Ground-state phase diagram of the lattice gas on the centred rectangular lattice

The infinite centred rectangular lattice consists of the integer points (x, y) with x + y even, with metric R² = x² + 2y². Each site has an occupation n = 0 or 1, and H = Σ V nᵢnⱼ + Σ W nᵢnⱼnₖ − Σ μ nᵢ, counting each pair once, with couplings labelled by symmetry class. W acts on every image of the triangle (0,0), (1,1), (0,2) (2 per site).

class | R² | example | pairs per site
1 | 3 | (0,0) to (1,1) | 2

Bound the ground-state energy per site, E₀, for all real V₁, W and μ.

With spatial averages θ = ⟨n⟩, P = ⟨nᵢnⱼ⟩ and T = ⟨nᵢnⱼnₖ⟩, the energy per site is E = −μθ + 2V₁P₁ + 2WT. An inequality that holds in every state of a small cluster can be averaged over all the cluster's symmetry images. That makes it a linear constraint on these moments in any configuration, periodic or not. Below, a, b, c, … are the values on a cluster's sites, in order, and brackets give the classes of their pairs.

On the pair a (0,0), b (1,1) [in class 1], L₁ = ⟨(1−a)(1−b)⟩ = 1 − 2θ + P₁ ≥ 0.
On the triangle a (0,0), b (1,1), c (0,2) [ab, bc in class 1; abc in T], ⟨ab(1−c) + bc(1−a)⟩ = 2P₁ − 2T, so L₂ = P₁ − T ≥ 0.
On the sites of L₂, L₃ = ⟨b(1−a)(1−c)⟩ = θ − 2P₁ + T ≥ 0.

These, with the obvious T ≥ 0, enclose a polytope with 4 vertices. As E is linear, its least value at a vertex bounds E₀ from below.

vertex | k with Lₖ = 0 | θ | P₁ | T | E
I | 1, 2, 3 | 1 | 1 | 1 | 2V₁ + 2W − μ
II | 2, 3 | 0 | 0 | 0 | 0
III | 1, 2 | 1/2 | 0 | 0 | −μ/2
IV | 1, 3 | 2/3 | 1/3 | 0 | (2V₁ − 2μ)/3

Periodic structures realize these:
I: the full lattice.
II: the empty lattice.
III: particles only where x ≡ 0 mod 2 (2-site cell).
IV: vacancies only where y ≡ 0 mod 3 (3-site cell).

As all 4 are realized, the bound is always exact. A realized vertex is a ground state wherever no adjacent vertex (in brackets) is lower:
I: μ ≥ 2V₁ + 2W (II), μ ≥ 4V₁ + 4W (III), μ ≥ 4V₁ + 6W (IV).
II: 2V₁ + 2W ≥ μ (I), μ ≤ 0 (III), V₁ ≥ μ (IV).
III: 4V₁ + 4W ≥ μ (I), μ ≥ 0 (II), 4V₁ ≥ μ (IV).
IV: 4V₁ + 6W ≥ μ (I), μ ≥ V₁ (II), μ ≥ 4V₁ (III).

The last table starts from the box in which each moment has its own range, and admits the Lₖ by cluster size. It counts the region's vertices and those that a structure realizes. The searches whose results were kept took under 0.01 s, with candidate clusters and inequalities already listed.

inequalities | vertices | realized | relative volume
none | 8 | 2 | 36.0
up to 2 sites | 8 | 3 | 27.0
up to 3 sites | 4 | 4 | 1.00